Moment hierarchy for the spin-1/2 Heisenberg model on the diamond-decorated CdSO₄ net, J = (−0.8, 1, −0.2, 0.8)

Spins 1/2 sit on the infinite CdSO₄ net with every bond replaced by a bonded pair of sites, each joined to both its ends. Its 3D cell has ten sites (A1, A2, B1 to B4, C1 to C4), and B1(−1,0,0) is B1 shifted by (−1,0,0) cells. Each cell's 20 bonds form four symmetry classes:
class 1, J₁ = −0.8: A1–B1, A1–B1(−1,0,0), A1–B2, A1–B2(−1,0,0), A2–B3, A2–B3(0,1,0), A2–B4, A2–B4(0,1,0) (making one-dimensional strands)
class 2, J₂ = 1: B1–B2, B3–B4 (making dimers)
class 3, J₃ = −0.2: A1–C1, A1–C2, A1–C3(0,0,1), A1–C4(0,0,1), A2–C1, A2–C2, A2–C3, A2–C4 (making one-dimensional strands)
class 4, J₄ = 0.8: C1–C2, C3–C4 (making dimers)
H = Σ J Sᵢ·Sⱼ counts each bond once, with ħ = 1. Bound the ground-state energy per site, e.

Bounds and proved ranges are rounded outwards (lower ends down, upper ends up), and a tiny safety margin can shift even round values. Gaps and percentages come from the printed numbers.

Let c₁, c₂, c₃, c₄ be the means of ⟨S·S⟩ over each class. Then e = −0.64 c₁ + 0.2 c₂ − 0.16 c₃ + 0.16 c₄. Squares give a first bound. Their four-spin terms cancel by S×S = iS, and an unbonded pair is given its extreme S·S.
Let S be B1's spin, and L₁ the sum over A1, A1(1,0,0) and L₂ the spin of B2. For U = −1.5 S + 0.34 L₁ − 0.5 L₂ + iS×(−0.68 L₁ + L₂) and V = 0.75 + S·(−0.68 L₁ + L₂),
  0 ≤ U†·U + V² = 2.25 − 5.0048 S·L₁ + 4S·L₂ + 0.4624 L₁² − 1.36 L₁·L₂ + L₂².
On average S·L₁ = 2c₁, S·L₂ = c₂, L₁² ≤ 2, L₁·L₂ = 2c₁ and L₂² = 0.75, so −12.7296 c₁ + 4c₂ ≥ −3.9248.
Let S be C1's spin, and L₃ the sum over A1, A2 and L₄ the spin of C2. For U = −1.5 S + 0.12 L₃ − 0.5 L₄ + iS×(−0.24 L₃ + L₄) and V = 0.75 + S·(−0.24 L₃ + L₄),
  0 ≤ U†·U + V² = 2.25 − 1.5552 S·L₃ + 4S·L₄ + 0.0576 L₃² − 0.48 L₃·L₄ + L₄².
On average S·L₃ = 2c₃, S·L₄ = c₄, L₃² ≤ 2, L₃·L₄ = 2c₃ and L₄² = 0.75, so −4.0704 c₃ + 4c₄ ≥ −3.1152.
Multiplying by 0.05 and 0.03931 and adding gives e ≥ −0.3187 + R, with the remainder R = −0.00352 c₁ + 0.000008 c₃ + 0.00276 c₄ (rounded away from zero). Since c₁ ≤ 1/4, c₃ ≥ −3/4 and c₄ ≥ −3/4, R ≥ −0.00296. So e ≥ −0.3217.

Any state bounds e from above. These repeat a unit along the given cell vectors, perhaps with commuting or disjoint gates on top, so that interval arithmetic can evaluate them on the infinite lattice.
optimized unit | repeated by | e ≤
ten unentangled spins | (1,0,0) (0,1,0) (0,0,1) | −0.1589
ten spins with 20 commuting gates exp(−iθSᶻSᶻ), one a bond, in local axes | (1,0,0) (0,1,0) (0,0,1) | −0.2699
one 10-site cluster | (1,0,0) (0,1,0) (0,0,1) | −0.2699
one 10-site cluster joined by two 3-site gates | (1,0,0) (0,1,0) (0,0,1) | −0.2699

The matrix ⟨P†Q⟩ over any list of operators is positive semidefinite in every state. A ground state averaged over symmetries keeps its energy, so entries can be equated under translations and 32 point operations, and many vanish or coincide by spin symmetries and time reversal. Optimizing over the remaining entries, or moments, is a semidefinite program, whose dual certificate is verified in interval arithmetic. Lists are centred on A1, B1 and C1, with 1 included, and reach is the sum of an operator's sites' distances from the centre, in bonds. For example, with A1, B1, C1 as sites 0 to 2, the matrix's real part, summed over components, includes
P \ Q | S₀ | S₁ | S₂ | iS₀×S₁ | iS₀×S₂
S₀ | 3/4 | c₁ | c₃ | −c₁ | −c₃
S₁ | c₁ | 3/4 | ⟨S₁·S₂⟩ | c₁ | 0
S₂ | c₃ | ⟨S₁·S₂⟩ | 3/4 | 0 | c₃
iS₀×S₁ | −c₁ | c₁ | 0 | 3/8 − (1/2)c₁ | (1/2)⟨S₁·S₂⟩
iS₀×S₂ | −c₃ | 0 | c₃ | (1/2)⟨S₁·S₂⟩ | 3/8 − (1/2)c₃

rung | operators added (how many at each centre) | moments | e ≥ | relative gap to −0.2699 | uncertified c₁, c₂, c₃, c₄ | seconds
1 | Sᵢ to reach 1 (9+4+4) | 12 | −0.4771 | 77% | 0.60, 0.21, 0.19, −0.66 | <0.1
2 | Sᵢ to reach 4 (49+58+58) | 160 | −0.4771 | 77% | 0.60, 0.21, 0.19, −0.66 | <0.1
3 | Sᵢ·Sⱼ on bonds to reach 4 (20+23+23) | 217 | −0.2701 | 0.074% | 0.00, −0.75, 0.00, −0.75 | 0.1
4 | Sᵢ×Sⱼ on bonds to reach 6 (56+35+35) | 539 | −0.2701 | 0.074% | 0.00, −0.75, 0.00, −0.75 | 0.4
5 | rank-2 SᵢSⱼ on bonds to reach 4 (20+23+23) | 539 | −0.2701 | 0.074% | 0.00, −0.75, 0.00, −0.75 | 0.4
6 | products of spins two steps apart to reach 3 (84+75+75) | 1067 | −0.2701 | 0.074% | 0.00, −0.75, 0.00, −0.75 | 0.8
7 | three-spin products to reach 2 (112+12+12) | 1396 | −0.2701 | 0.074% | 0.00, −0.75, 0.00, −0.75 | 2
8 | Sᵢ·Sⱼ on bonds to reach 10 (188+125+125); Sᵢ×Sⱼ on bonds to reach 8 (80+89+89); rank-2 SᵢSⱼ on bonds to reach 8 (80+89+89); three-spin products to reach 4 (160+112+112) | 4048 | −0.2701 | 0.074% | 0.00, −0.75, 0.00, −0.75 | 30
Rank 2 is the symmetric traceless part of the tensor product, and pairs two steps apart get all three products. Three-spin products live on connected triples, as Sᵢ(Sⱼ·Sₖ) and Sᵢ·(Sⱼ×Sₖ). The levels of a bond require −c₁ ≥ −0.25, but rungs 1 and 2 have −0.60 and −0.60. Rung 3 has 0.00.

Starting from rung 7's −0.2701, each group of operators is either dropped or extended by one shell, and the extensions' gains were used to choose rung 8:
operators | e ≥ if dropped | next reach (how many) | moments | e ≥ if extended
Sᵢ | −0.2701 | 5 (121+76+76) | 2133 | −0.2701
Sᵢ·Sⱼ on bonds | −0.2701 | 5 (44+35+35) | 1543 | −0.2701
Sᵢ×Sⱼ on bonds | −0.2701 | 7 (80+71+71) | 1936 | −0.2701
rank-2 SᵢSⱼ on bonds | −0.2701 | 5 (44+35+35) | 1543 | −0.2701
products of spins two steps apart | −0.2701 | 4 (228+165+165) | 2568 | −0.2701
three-spin products | −0.2701 | 3 (144+64+64) | 1687 | −0.2701

Rung 3 raises the −0.3217 worked out above to −0.2701, with a separate certificate that isn't printed. So −0.2701 ≤ e ≤ −0.2699. Diagonalizing 20 sites with periods (1,1,0) (1,−1,0) (0,0,1) gives an uncertified −0.2700. Minimizing and maximizing a mean under rung 7 and e ≤ −0.2699 bounds it too.
symmetry-averaged mean | rung 8, uncertified | best trial state | proved range
c₁ | 0.000 | 0.000 | −0.001 to 0.001
c₂ | −0.750 | −0.750 | ≤ −0.747
c₃ | 0.000 | 0.000 | not run
c₄ | −0.750 | −0.750 | ≤ −0.749
S·S on A1–A2 (2 steps) | −0.039 | not run | ≥ −0.501
S·S on A1–A1(1,0,0) (2 steps) | −0.039 | not run | ≥ −0.501
S·S on A1–B3 (3 steps) | 0.000 | not run | −0.018 to 0.018
S·S on A1–C1(1,0,0) (3 steps) | 0.000 | not run | not run
S·S on A1–A2(1,0,0) (4 steps) | 0.002 | not run | not run

At other values of the spin S, rung 7 and a state with commuting gates, its repeating unit and angles chosen afresh for each row, give these bounds, beside the rung's uncertified means, all divided by S²:
S | e/S² ≥ | e/S² ≤ | relative gap | c₁ | c₂ | c₃ | c₄ | S·S on A1–A2
1 | −0.8401 | −0.7436 | 13% | 0.50 | −1.00 | 0.001 | −2.00 | 0.34
3/2 | −0.7627 | −0.7012 | 8.8% | 0.63 | −0.44 | 0.08 | −1.60 | 1.00
2 | −0.7273 | −0.6829 | 6.5% | 0.68 | −0.25 | 0.13 | −1.41 | 1.00
5/2 | −0.7073 | −0.6727 | 5.1% | 0.70 | −0.14 | 0.15 | −1.29 | 1.00
3 | −0.6944 | −0.6661 | 4.2% | 0.72 | −0.07 | 0.17 | −1.22 | 1.00